Raising a lower bound with T1 and T2 operators, a few at a time: two Si–H σ bonds and one Si–Si σ bond of disilane with its Si1–Si2 bond stretched to 2.95 Å, with one electron removed

Disilane (H₆Si₂, SMILES [SiH3][SiH3], with its heavy atoms numbered from the left), with its Si1–Si2 bond stretched from 2.31 to 2.95 Å. Bond lengths in Å: Si1–H5, Si2–H6 1.47. We keep 6 electrons in 6 delocalized RHF/6-31G orbitals, named by their main parts, and freeze the other 28. Filled in the mean field: 1 = σ(Si1–H5) + σ(Si2–H6) + σ(Si1–Si2), 2 = σ(Si1–H5) − σ(Si2–H6), 3 = σ(Si1–Si2). Empty: 4 = σ*(Si1–Si2), 5 = σ*(Si1–H5) − σ*(Si2–H6), 6 = σ*(Si1–H5) + σ*(Si2–H6).

Let a_p and b_p remove an up and a down electron from orbital p, and E_pq = a_p†a_q + b_p†b_q. Then H = Σ h_pq E_pq + ½ Σ (pq|rs) (E_pq E_rs − δ_qr E_ps) is defined by these rounded integrals, with h_pq = h_qp and (pq|rs) = (qp|rs) = (rs|pq). Any others are set to zero. That can drop small repulsion integrals, apart from their mean field, which we add to h. With that and the rounding, this H is only a model of the active space. Energies are in millihartree.
h11 = −1887, h22 = −1855, h33 = −1682, h44 = −1470, h55 = −1231, h66 = −1195, h13 = −28, h16 = −19, h24 = −61, h25 = 7, h36 = −53, h45 = −62
(11|11) = 327, (11|22) = 330, (11|33) = 275, (11|44) = 272, (11|55) = 302, (11|66) = 307, (22|22) = 340, (22|33) = 258, (22|44) = 254, (22|55) = 308, (22|66) = 314, (33|33) = 325, (33|44) = 315, (33|55) = 263, (33|66) = 263, (44|44) = 326, (44|55) = 257, (44|66) = 261, (55|55) = 303, (55|66) = 306, (66|66) = 310
(12|12) = 192, (13|13) = 45, (14|14) = 27, (15|15) = 48, (16|16) = 51, (23|23) = 39, (24|24) = 18, (25|25) = 59, (26|26) = 59, (34|34) = 77, (35|35) = 33, (36|36) = 23, (45|45) = 16, (46|46) = 19, (56|56) = 163
(11|13) = −16, (11|16) = −13, (11|24) = 7, (11|25) = −25, (11|36) = 26, (11|45) = 23, (22|13) = −34, (22|16) = −24, (22|24) = −3, (22|25) = −37, (22|36) = 30, (22|45) = 23, (33|13) = 40, (33|16) = 15, (33|24) = 20, (33|25) = 15, (33|36) = −6, (44|13) = 42, (44|16) = 30, (44|24) = 26, (44|25) = 29, (44|36) = −8, (55|13) = −20, (55|16) = −26, (55|24) = −4, (55|25) = −34, (55|36) = 22, (55|45) = 14, (66|13) = −21, (66|16) = −22, (66|25) = −32, (66|36) = 22, (66|45) = 16
(12|14) = 11, (12|15) = −37, (12|23) = −71, (12|26) = −36, (12|34) = 73, (12|35) = 41, (12|46) = 34, (12|56) = 163, (13|16) = 28, (13|24) = 22, (13|25) = 33, (13|36) = −15, (13|45) = −4, (14|15) = 18, (14|23) = 11, (14|26) = 19, (14|34) = 27, (14|46) = 10, (14|56) = 7, (15|23) = 27, (15|26) = 52, (15|34) = 3, (15|35) = −23, (15|46) = −6, (15|56) = −41, (16|24) = 18, (16|25) = 54, (16|36) = −23, (16|45) = −7, (23|26) = 25, (23|34) = −22, (23|35) = −11, (23|46) = −4, (23|56) = −68, (24|25) = 17, (24|45) = 6, (25|36) = −29, (25|45) = −13, (26|34) = 10, (26|35) = −30, (26|46) = −10, (26|56) = −37, (34|35) = −5, (34|46) = 6, (34|56) = 76, (35|46) = 21, (35|56) = 27, (36|45) = 16, (46|56) = 23

Here we take one electron away, and keep the same orbitals and geometry.

E₀ is the lowest energy of this finite-basis H for 5 electrons with total spin 1/2. ⟨H⟩ is linear in the moments γ_pq = ⟨E_pq⟩ and Γ(pq|rs) = ⟨E_pq E_rs⟩ − δ_qr γ_ps, the spin-free one- and two-electron reduced density matrices (RDMs). As H is real, we can take the state to be real, with γ_pq = γ_qp and Γ(pq|rs) = Γ(rs|pq) = Γ(qp|sr). Minimizing ⟨H⟩ over all values of the moments that meet a chosen set of necessary conditions is a semidefinite program, and gives a lower bound (the variational 2-RDM method, or bootstrap).

Our operators are the excitations E_pq, the triplet excitations M_pq = √6 b_p†a_q, the singlet pairs S_pq = b_q a_p + b_p a_q, the triplet pairs T_pq = √6 a_q a_p, the hole pairs S† and T†, and c_p = √2 a_p and c†. The square roots only clear fractions. Averaging a state over all directions of its spin leaves γ and Γ unchanged, so we always do so, for trial states too. Then γ and Γ determine the averages of our operators' products, through ⟨a_p†a_q⟩ = γ_pq/2, ⟨a_p†b_r†b_s a_q⟩ = [2Γ(pq|rs) + Γ(ps|rq)]/6 and ⟨a_p†a_r†a_s a_q⟩ = [Γ(pq|rs) − Γ(ps|rq)]/6, and the same with a and b exchanged.

The N-representability conditions that we impose are:
- Sum rules, two for the number of electrons and one for the total spin: Σ γ_pp = 5, Σ_r Γ(pq|rr) = 4γ_pq and Σ Γ(pq|qp) = −4.
- The square O†O has ⟨O†O⟩ ≥ 0 for every real combination O of the operators in a chosen basis, so that their moment matrix ⟨A†B⟩ is positive semidefinite. It has a block for each type of operator, and the constant 1 counts as type E. Complete blocks give the P (S, T), Q (S†, T†) and G (E, M) conditions.

For a cubic operator O, the three-body terms cancel in the anticommutator {O†, O} = O†O + OO†, which we take as its square. So ⟨{O†, O}⟩ ≥ 0 is one more condition on the same moments (Erdahl). Cubic operators in the basis get blocks of their own, with entries ⟨{A†, B}⟩. The blocks Ec and Ma hold the products E_pq c_r (spin 1/2) and M_pq a_r (spin 3/2), and if complete they give the T2 condition. Sc and Ta hold S_pq c_r (spin 1/2) and T_pq a_r (spin 3/2), and give T1. Not all are independent, as S_pq c_r + S_qr c_p + S_rp c_q = 0.

This H is small enough to diagonalize, so we do that first. To make a trial state, we take the main kets of the exact lowest state, and optimize and round their amplitudes. This trial state, which we don't normalize, gives an upper bound. In its kets, pq creates the singlet pair a_p†b_q† + a_q†b_p†, pp creates a_p†b_p†, and a lone p creates a_p†.
ψ = 1000|11 22 3⟩ + 54|11 24 3⟩ − 47|11 55 3⟩ − 44|11 66 3⟩ − 42|22 33 1⟩ + 41|12 56 3⟩ − 39|22 55 3⟩ − 38|11 34 2⟩ − 37|22 66 3⟩ − 36|12 33 5⟩ + 34|11 33 6⟩ − 34|12 33 4⟩ + 33|22 33 6⟩ + 32|22 44 1⟩ − 31|22 44 3⟩ − 25|22 36 1⟩ − 24|11 56 2⟩ − 23|11 35 2⟩ + 23|12 46 3⟩ − 23|22 45 3⟩ − 22|11 44 3⟩ − 22|22 55 1⟩ − 20|11 45 3⟩ − 19|22 66 1⟩ + 15|11 25 3⟩ − 13|14 33 2⟩ + 10|16 22 3⟩ − 8|11 26 4⟩ + 7|55 66 3⟩ − 6|11 22 6⟩ − 6|33 55 6⟩ + 4|25 33 1⟩ + 4|33 55 1⟩ − 4|34 56 1⟩ + 4|36 55 1⟩ + 4|45 66 3⟩ + 4|55 66 1⟩ + 3|11 34 5⟩ − 3|24 55 1⟩ − 3|24 66 3⟩ − 3|33 44 6⟩ − 3|33 45 6⟩ + 3|44 66 3⟩ + 2|12 44 5⟩ − 2|13 56 4⟩ − 2|22 44 6⟩ + 2|24 33 6⟩ − 2|24 36 1⟩ − 2|24 55 3⟩ − 2|24 66 1⟩ + 2|25 33 6⟩ − 2|25 66 1⟩ − 2|25 66 3⟩ + 2|33 45 1⟩ + 2|34 66 2⟩ + 2|44 56 2⟩
Its energy is U ≈ −6620.497, and its correlation energy, counted from the determinant of its most occupied natural orbitals, is 34. The orbitals hold 1.97, 1.96, 1.01, 0.02, 0.02 and 0.02 electrons. By the gap we mean U minus the lower bound, and by a gain or loss a rise or fall of the lower bound. We also use E₀ to judge our progress and decide when to stop.

We start with every linear and quadratic operator in the basis. The bound is then −6624.98.

At each step we look for single operators or small groups that would rule out the current minimizer, and shortlist them, mainly by cheap estimates that use ψ. We try each candidate by solving again, and keep the one that raises the bound most per operator. Those that we show or work through are picked afterwards: the winner, and a sample that favours large gains and violations. Choices are made before rounding, and ties or very near ties are broken arbitrarily. Gains, losses and computed bounds follow from the rounded gaps, so a very small gain or loss shows as zero. Moments, matrix entries, weights and other diagnostics are each rounded from unrounded values, so they can disagree in the last digits, or show as zero when small. Numbers are computed in floating point unless they are called proved. Proved bounds are rounded outwards, and the windows between them come from the printed numbers, as do percentages. By the minimizer we mean the optimal moments, taken near their analytic centre if they aren't unique.

Step 1. The gap is 4.48. We try 25 candidates, and show 7.
The off-diagonal moments that lower the minimizer's energy most, relative to ψ, are Γ(13|22) = 0.14 (0.08 in ψ; coefficient −68 in ⟨H⟩, counting every term with this moment), Γ(14|34) = −0.07 (−0.03 in ψ; coefficient 54 in ⟨H⟩), Γ(23|34) = 0.04 (−0.01 in ψ; coefficient −44 in ⟨H⟩) and Γ(12|21) = −1.925 (−1.916 in ψ; coefficient 192 in ⟨H⟩).
Gains from some candidates: M12a4, M21a4 and M43a4 → 0.11; M21a4 and M43a4 → 0.06; S11c4, S13c4, S14c3 and S33c4 → 0.16; S11c4, S13c4, S22c4 and S33c4 → 0.10; T13a5, T14a6, T23a6 and T24a5 → 0.09; T13a6, T14a5, T23a5 and T24a6 → 0.11; T14a5, T23a5 and T24a6 → 0.02.
A larger group can help where its members can't. So when progress is slow, we may also add many of a block's operators at once, and repeatedly drop those that the certificate needs least. Of the groups along the way that are small enough for one step (never over 14) and keep over 15% of the gain that the pruning starts with, we take the one that gains most per operator. Blocks that are hardly violated or lack fewer than four operators are left out. A dash means that the operators added gain too little to be worth pruning, or that pruning left no such group. In blocks Ec, Ma and Sc the pruning starts from only 64 of the missing operators.
block | lowest eigenvalue if complete | missing operators | gain from all | group left by pruning | its gain | per operator
Ec | −0.044 | 216 | 4.01 | E13c4, E22c4, E33c4, E42c4, E43c3 | 0.10 | 0.020
Ma | −0.033 | 90 | 2.20 | M11a3, M12a4, M21a2, M21a4, M31a3, M32a4, M41a2, M41a4, M42a6, M43a4 | 0.29 | 0.029
Sc | −0.055 | 90 | 2.97 | S13c4, S13c5, S14c6, S23c6, S24c5, S33c2, S33c4, S34c1, S44c2, S44c5 | 0.52 | 0.052
Ta | −0.011 | 20 | 0.29 | T13a6, T14a5, T23a5, T24a6 | 0.11 | 0.028
We keep S13c4, S13c5, S14c6, S23c6, S24c5, S33c2, S33c4, S34c1, S44c2 and S44c5.

The dual solution is a certificate: it writes ⟨H⟩ as the bound plus nonnegative terms, such as weighted squares. A term's slack is its value in ψ, so the slacks add up to the gap and show where the bound, or ψ, falls short. In a tight certificate, an operator's square can therefore have a large weight only if the operator nearly annihilates ψ. A certificate's split into squares isn't unique, so squares that we quote in different places can come from different splits.

Step 2. The gap is 3.96. We try 46 candidates, and show 5.
Slack in each block or other part of the certificate, leaving out any that rounds to zero: E 1.72, M 0.75, S 0.57, S† 0.39, T 0.31, Sc 0.22.
Terms with most slack, taking at most one from each block: the square of E34 + 0.77 E12 + 0.67 E56 + 0.62 E65 + … with weight 90 has 0.9; the square of M26 + 0.89 M15 + 0.75 M14 − 0.49 M65 + … with weight 17 has 0.22.
Gains from some candidates: M12a4, M21a4 and M43a4 → 0.06; S13c2 → 0.11; S35c1 → 0.03; T13a4, T14a6 and T24a5 → 0.00; T14a5, T23a5 and T24a6 → 0.01.
We again add many operators at once and prune them. In blocks Ec, Ma and Sc the pruning starts from only 64 of the missing operators.
block | lowest eigenvalue if complete | missing operators | gain from all | group left by pruning | its gain | per operator
Ec | −0.040 | 216 | 3.49 | – | – | –
Ma | −0.027 | 90 | 1.81 | M11a4, M12a4, M13a4, M14a6, M21a4, M22a4, M24a5, M31a4, M33a4, M41a3, M42a4, M43a4, M52a4 | 0.21 | 0.016
Sc | −0.043 | 80 | 2.45 | S11c4, S11c5, S12c6, S15c6, S16c2, S16c5, S22c4, S22c5, S45c2, S55c2, S55c4, S66c2, S66c4 | 0.54 | 0.042
Ta | −0.0093 | 20 | 0.20 | – | – | –
We keep S13c2.

Step 3. The gap is 3.85. We try 45 candidates, and show 8.
(a) The minimizer has γ13 = 0.066 (0.041 in ψ; coefficient −56 in ⟨H⟩). For A = S33c4, B = S13c4, C = S11c4 and D = S14c6,
⟨{A†, A}⟩ = 8 − 8γ33 − 4γ44 + 4Γ(33|33) + 4Γ(33|44) = 0.0201
⟨{A†, B}⟩ = −4γ13 + 4Γ(13|33) + 2Γ(13|44) = −0.0116, ⟨{B†, B}⟩ = 4 − 2γ11 − 2γ33 − 2γ44 + 2Γ(11|33) + Γ(11|44) + 2Γ(13|31) + Γ(33|44) = 0.0265
⟨{A†, C}⟩ = 4Γ(13|13) = −0.0172, ⟨{B†, C}⟩ = −4γ13 + 4Γ(11|13) + 2Γ(13|44) = −0.0228, ⟨{C†, C}⟩ = 8 − 8γ11 − 4γ44 + 4Γ(11|11) + 4Γ(11|44) = 0.0822
⟨{A†, D}⟩ = −2Γ(13|63) = −0.0035, ⟨{B†, D}⟩ = γ36 − Γ(11|36) − Γ(13|61) + Γ(34|46) = −0.0034, ⟨{C†, D}⟩ = 2γ16 − 2Γ(11|16) + 2Γ(14|46) = −0.0122, ⟨{D†, D}⟩ = 4 − 2γ11 − 2γ44 − 2γ66 + 2Γ(11|44) + Γ(11|66) + 2Γ(14|41) + Γ(44|66) = 0.0243
So O = A + 0.9B + 0.5C + 0.5D has ⟨{O†, O}⟩ = −0.0031, against 0.033 in ψ.
Adding S11c4 gains 0.07.
(b) The minimizer has Γ(44|44) = 0.015 (0.005 in ψ) and Γ(34|43) = 0.004 (−0.001 in ψ; coefficient 77 in ⟨H⟩). For A = M43a4, B = M21a4 and C = M12a4,
⟨{A†, A}⟩ = 3γ44 − Γ(33|44) − 2Γ(34|43) − 3Γ(44|44) = 0.009
⟨{A†, B}⟩ = −Γ(12|43) − 2Γ(13|42) = −0.015, ⟨{B†, B}⟩ = 3γ22 − 2Γ(11|22) + Γ(11|44) − Γ(12|21) − Γ(14|41) − 2Γ(22|44) − Γ(24|42) = 0.035
⟨{A†, C}⟩ = −Γ(12|34) − 2Γ(14|32) = −0.007, ⟨{B†, C}⟩ = −3Γ(12|12) = −0.029, ⟨{C†, C}⟩ = 3γ11 − 2Γ(11|22) − 2Γ(11|44) − Γ(12|21) − Γ(14|41) + Γ(22|44) − Γ(24|42) = 0.046
So O = A + 0.7B + 0.5C has ⟨{O†, O}⟩ = −0.011, against 0.032 in ψ.
Adding M12a4, M21a4 and M43a4 gains 0.05, though none of them helps alone.
Gains from other candidates: M43a4, M44a6 and M54a6 → 0.00; S11c2 → 0.06; S12c3 → 0.05; S16c4 → 0.05; S22c5 → 0.03; T24a6, T25a6 and T45a6 → 0.00.
We keep S11c4. Since S11c4 takes an electron from the nearly empty σ*(Si1–Si2), and its adjoint puts an electron into the nearly full orbital 1, both nearly annihilate ψ, and its square averages to only 0.092 there. The new certificate has S11c4 in the square of S13c4 + 0.5 S34c1 − 0.37 S24c5 + 0.17 S11c4 + …, with weight 15, and its cross terms with S11c4 supply −16 of the coefficient −56 of γ13 in ⟨H⟩.

Step 4. The gap is 3.78. We try 44 candidates, and show 7.
Gains from some candidates: M12a4, M21a4 and M43a4 → 0.04; S11c5 → 0.01; S12c3 → 0.05; S23c1 → 0.05; S46c1 → 0.04; S56c3 → 0.01; T24a6, T25a6 and T45a6 → 0.00.
We again add many operators at once and prune them. In blocks Ec, Ma and Sc the pruning starts from only 64 of the missing operators.
block | lowest eigenvalue if complete | missing operators | gain from all | group left by pruning | its gain | per operator
Ec | −0.036 | 216 | 3.31 | – | – | –
Ma | −0.024 | 90 | 1.67 | M12a4, M21a4, M31a3, M32a4, M43a4, M54a6, M64a5 | 0.27 | 0.039
Sc | −0.035 | 78 | 2.27 | S12c6, S15c6, S22c5, S66c2, S66c4 | 0.28 | 0.056
Ta | −0.0090 | 20 | 0.14 | T12a3, T13a4, T13a5, T14a6, T23a6, T24a5 | 0.08 | 0.013
We keep S12c6, S15c6, S22c5, S66c2 and S66c4.

In tables, O combines the new operators, and perhaps some already in the basis, so that its square has a negative average at the minimizer.

Step 5. The gap is 3.50. We try 45 candidates, and show 5.
The minimizer has Γ(23|34) = 0.04 (−0.01 in ψ; coefficient −44 in ⟨H⟩) and Γ(11|33) = 1.965 (1.974 in ψ). For A = S34c1, B = S35c1, C = S23c1 and D = S11c2,
⟨{A†, A}⟩ = 4 − 2γ11 − 2γ33 − 2γ44 + Γ(11|33) + Γ(11|44) + 2Γ(33|44) + 2Γ(34|43) = 0.0602
⟨{A†, B}⟩ = −2γ45 + Γ(11|45) + 2Γ(33|45) + 2Γ(34|53) = 0.0134, ⟨{B†, B}⟩ = 4 − 2γ11 − 2γ33 − 2γ55 + Γ(11|33) + Γ(11|55) + 2Γ(33|55) + 2Γ(35|53) = 0.0241
⟨{A†, C}⟩ = −2γ24 + Γ(11|24) + 2Γ(23|34) + 2Γ(24|33) = 0.3125, ⟨{B†, C}⟩ = −2γ25 + Γ(11|25) + 2Γ(23|35) + 2Γ(25|33) = 0.1343, ⟨{C†, C}⟩ = 4 − 2γ11 − 2γ22 − 2γ33 + Γ(11|22) + Γ(11|33) + 2Γ(22|33) + 2Γ(23|32) = 1.936
⟨{A†, D}⟩ = −2Γ(13|24) − 2Γ(14|23) = 0.116, ⟨{B†, D}⟩ = −2Γ(13|25) − 2Γ(15|23) = 0.161, ⟨{C†, D}⟩ = 2γ13 − 2Γ(11|13) − 2Γ(12|23) − 2Γ(13|22) = −0.13, ⟨{D†, D}⟩ = 8 − 8γ11 − 4γ22 + 4Γ(11|11) + 4Γ(11|22) = 7.74
So O = A + 0.8B − 0.22C − 0.04D has ⟨{O†, O}⟩ = −0.0035, against 0.040 in ψ.
Adding S11c2, S23c1 and S35c1 gains 0.14, and separately they gain 0.03, 0.06 and 0.01.
Other candidates:
add | O | ⟨{O†, O}⟩ | in ψ | gain
M12a4, M21a4, M43a4 | M43a4 + 0.7 M21a4 + 0.5 M12a4 | −0.0053 | 0.032 | 0.01
S12c3 | S23c6 + 0.9 S13c5 − 0.7 S34c1 − 0.13 S12c3 − 0.12 S13c2 + 0.03 S44c5 | −0.00075 | 0.016 | 0.06
S16c4, S45c2 | S33c4 − 0.7 S16c4 + 0.7 S45c2 + 0.5 S44c2 + 0.4 S34c1 + 0.2 S13c2 | −0.0053 | 0.051 | 0.18
S23c1, S45c2, S46c1 | S34c1 + 0.7 S45c2 + 0.7 S46c1 + 0.5 S44c2 + 0.1 S13c2 − 0.1 S23c1 | −0.014 | 0.017 | 0.28
We keep S23c1, S45c2 and S46c1. To see why S34c1 and S23c1 go together, note that S34c1|11 34 2⟩ = −2 S23c1|11 22 3⟩ and S34c1|11 24 3⟩ = S23c1|11 22 3⟩. In ψ, |11 34 2⟩, |11 24 3⟩ and |11 22 3⟩ have amplitudes −38, 54 and 1000, so they cancel in S34c1 − 0.13 S23c1. Its square averages to 0.023 in ψ, against 0.055 for S34c1 alone.

Step 6. The gap is 3.22. We try 28 candidates, and show 5.
The minimizer has Γ(23|34) = 0.03 (−0.01 in ψ; coefficient −44 in ⟨H⟩) and γ25 = 0.0452 (0.0417 in ψ; coefficient 14 in ⟨H⟩). For A = S33c5, B = S34c1, C = S33c2 and D = S23c1,
⟨{A†, A}⟩ = 8 − 8γ33 − 4γ55 + 4Γ(33|33) + 4Γ(33|55) = 0.0172
⟨{A†, B}⟩ = 2Γ(15|43) = −0.00425, ⟨{B†, B}⟩ = 4 − 2γ11 − 2γ33 − 2γ44 + Γ(11|33) + Γ(11|44) + 2Γ(33|44) + 2Γ(34|43) = 0.0616
⟨{A†, C}⟩ = −4γ25 + 4Γ(25|33) = −0.0134, ⟨{B†, C}⟩ = 2Γ(12|43) = −0.0179, ⟨{C†, C}⟩ = 8 − 4γ22 − 8γ33 + 4Γ(22|33) + 4Γ(33|33) = 0.0591
⟨{A†, D}⟩ = 2Γ(15|23) = −0.0800, ⟨{B†, D}⟩ = −2γ24 + Γ(11|24) + 2Γ(23|34) + 2Γ(24|33) = 0.3048, ⟨{C†, D}⟩ = 2γ13 + 2Γ(12|23) − 2Γ(13|33) = −0.1443, ⟨{D†, D}⟩ = 4 − 2γ11 − 2γ22 − 2γ33 + Γ(11|22) + Γ(11|33) + 2Γ(22|33) + 2Γ(23|32) = 1.943
So O = A − 0.7B + 0.5C + 0.19D has ⟨{O†, O}⟩ = −0.0015, against 0.047 in ψ.
Adding S33c5 gains 0.02.
Other candidates:
add | O | ⟨{O†, O}⟩ | in ψ | gain
S22c4 | (no short one found with round coefficients and a sizeable violation) | – | – | 0.11
S33c5, S34c6, S35c1 | S35c1 + 0.9 S33c5 + 0.7 S33c2 + 0.2 S44c2 + 0.04 S34c6 | −0.016 | 0.037 | 0.20
S33c5, S35c1, S36c2 | S35c1 + 0.9 S33c5 + 0.5 S33c2 + 0.4 S36c2 | −0.013 | 0.026 | 0.22
S35c1 | S35c1 + 0.8 S33c2 − 0.5 S23c6 − 0.4 S13c4 − 0.1 S13c2 − 0.09 S23c1 | −0.0030 | 0.022 | 0.06
We keep S22c4. Since S22c4 takes an electron from the nearly empty σ*(Si1–Si2), and its adjoint puts an electron into the nearly full orbital 2, both nearly annihilate ψ, and its square averages to only 0.065 there.

Step 7. The gap is 3.11. We try 31 candidates, and show 7.
The minimizer has Γ(33|55) = 0.0217 (0.0236 in ψ) and Γ(13|45) = −0.0052 (−0.0025 in ψ; coefficient −8 in ⟨H⟩). For A = S33c5, B = S13c4, C = S23c1 and D = S13c2,
⟨{A†, A}⟩ = 8 − 8γ33 − 4γ55 + 4Γ(33|33) + 4Γ(33|55) = 0.0144
⟨{A†, B}⟩ = 2Γ(13|45) = −0.0104, ⟨{B†, B}⟩ = 4 − 2γ11 − 2γ33 − 2γ44 + 2Γ(11|33) + Γ(11|44) + 2Γ(13|31) + Γ(33|44) = 0.035
⟨{A†, C}⟩ = 2Γ(15|23) = −0.076, ⟨{B†, C}⟩ = γ24 + Γ(12|41) − Γ(23|34) − Γ(24|33) = −0.152, ⟨{C†, C}⟩ = 4 − 2γ11 − 2γ22 − 2γ33 + Γ(11|22) + Γ(11|33) + 2Γ(22|33) + 2Γ(23|32) = 1.94
⟨{A†, D}⟩ = 2Γ(13|25) = −0.086, ⟨{B†, D}⟩ = −2γ24 + Γ(11|24) + Γ(24|33) = 0.128, ⟨{C†, D}⟩ = −2 + γ11 + γ22 + γ33 − Γ(11|33) + Γ(12|21) − Γ(13|31) − Γ(22|33) − Γ(23|32) = −0.96, ⟨{D†, D}⟩ = 4 − 2γ11 − 2γ22 − 2γ33 + Γ(11|22) + 2Γ(11|33) + 2Γ(13|31) + Γ(22|33) = 1.96
So O = A + 0.5B + 0.1C + 0.07D has ⟨{O†, O}⟩ = −0.0052, against 0.020 in ψ.
Adding S33c5 gains 0.03.
Other candidates:
add | O | ⟨{O†, O}⟩ | in ψ | gain
M12a4, M21a4, M43a4 | M43a4 + 0.7 M21a4 + 0.5 M12a4 | −0.0058 | 0.032 | 0.01
S11c2, S35c1, S46c3 | S34c1 + 0.9 S35c1 − 0.5 S23c6 − 0.2 S23c1 − 0.03 S11c2 − 0.03 S46c3 | −0.0051 | 0.033 | 0.20
S15c3 | S15c3 + 0.8 S13c5 − 0.8 S33c2 + 0.3 S13c4 + 0.1 S13c2 + 0.07 S23c1 | −0.0024 | 0.022 | 0.09
S26c3, S35c1, S46c3 | S33c2 + S35c1 − 0.8 S26c3 − 0.7 S23c6 − 0.15 S13c2 − 0.1 S46c3 | −0.019 | 0.042 | 0.25
S35c1 | S35c1 + 0.8 S33c2 − 0.4 S13c4 − 0.2 S11c4 − 0.1 S13c2 − 0.1 S23c1 | −0.0051 | 0.023 | 0.09
S35c1, S36c2, S46c3 | S35c1 + 0.9 S33c2 + 0.9 S36c2 − 0.16 S13c2 − 0.1 S46c3 | −0.020 | 0.043 | 0.25
We keep S15c3. The new certificate has S15c3 in the square of S13c5 + 0.83 S14c6 + 0.71 S24c5 + 0.51 S15c3 + …, with weight 20, and its cross terms with S15c3 supply 20 of the coefficient 33 of Γ(35|53) in ⟨H⟩.

Step 8. The gap is 3.02. We try 23 candidates, and show 4.
add | O | ⟨{O†, O}⟩ | in ψ | gain
M12a4, M21a4, M43a4 | M43a4 + 0.7 M21a4 + 0.5 M12a4 | −0.0049 | 0.032 | 0.01
S11c2 | S11c4 − 0.9 S22c4 − 0.8 S22c5 − 0.5 S12c6 + 0.4 S24c5 − 0.08 S11c2 | −0.0054 | 0.035 | 0.06
S16c5 | (no short one found with round coefficients and a sizeable violation) | – | – | 0.08
S33c5 | S33c5 + 0.4 S13c4 + 0.1 S23c1 + 0.07 S13c2 | −0.0062 | 0.018 | 0.05
We keep S16c5.

Step 9. The gap is 2.943. We try 27 candidates, and show 4.
Terms with most slack: the square of E34 + 0.64 E12 + 0.61 E56 + 0.57 E65 + … with weight 83 has 0.6; the square of S45c2 + 0.88 S46c1 + 0.49 S33c4 + 0.47 S44c2 + … with weight 22 has 0.27; the square of S56 − 0.39 S15 − 0.33 S26 + 0.32 S34 + … with weight 123 has 0.16.
add | O | ⟨{O†, O}⟩ | in ψ | gain
M12a4, M21a4, M43a4 | M43a4 + 0.7 M21a4 + 0.5 M12a4 | −0.0050 | 0.032 | 0.011
S11c2, S11c5 | S11c4 − S22c5 + 0.8 S11c5 − 0.8 S22c4 − 0.1 S11c2 | −0.018 | 0.034 | 0.113
S33c5 | S33c5 + 0.4 S13c4 + 0.1 S23c1 + 0.07 S13c2 | −0.0060 | 0.018 | 0.036
S35c6 | (no short one found with round coefficients and a sizeable violation) | – | – | 0.069
We keep S35c6.

At step 5 we also tried adding many operators at once and pruning them, but got no better small group. With 24 operators added, the bound is −6623.371 and the gap is 2.874. We stop here to keep the program small.

Gains from completing one block: Ec → 2.419; Ma → 1.148; Sc → 1.363; Ta → 0.001.
Completing every cubic block would leave a gap of 0.343.

To see which of the first 8 choices still matter, we take each out of the final basis in turn:
operators | gain when added | loss if removed now
S13c4, S13c5, S14c6, S23c6, S24c5, S33c2, S33c4, S34c1, S44c2, S44c5 | 0.52 | 1.56
S13c2 | 0.11 | 0.33
S11c4 | 0.07 | 0.13
S12c6, S15c6, S22c5, S66c2, S66c4 | 0.28 | 0.46
S23c1, S45c2, S46c1 | 0.28 | 0.55
S22c4 | 0.11 | 0.20
S15c3 | 0.09 | 0.13
S16c5 | 0.08 | 0.095

The sum-of-squares certificate for the conditions that we chose, rounded to rational numbers and verified in exact arithmetic, proves E₀ ≥ −6623.371. These are some of its main squares:
weight | operator | slack
160 | S56 − 0.41 S15 − 0.4 S26 + 0.2 S35 + … | 0.12
30 | S45c2 + 0.86 S46c1 + 0.44 S12c6 + 0.42 S24c5 + … | 0.22
23 | S13c5 + 0.77 S23c6 + 0.65 S14c6 − 0.44 S33c2 + … | 0.15
18 | S13c4 + 0.61 S34c1 + 0.61 S23c6 − 0.56 S24c5 + … | 0.13
11 | S12c6 + 0.82 S22c5 − 0.59 S16c5 − 0.54 S15c6 + … | 0.13
3.2 | S33c4 + 0.97 S14c6 − 0.66 S16c5 − 0.62 S23c6 + … | 0.07

With the trial state, we have proved −6623.371 ≤ E₀ ≤ −6620.497, a window of 2.874, or 8.5% of ψ's correlation energy. Our earlier diagonalization gave E₀ ≈ −6620.594, so the lower bound is off by 2.777 and the upper by 0.097.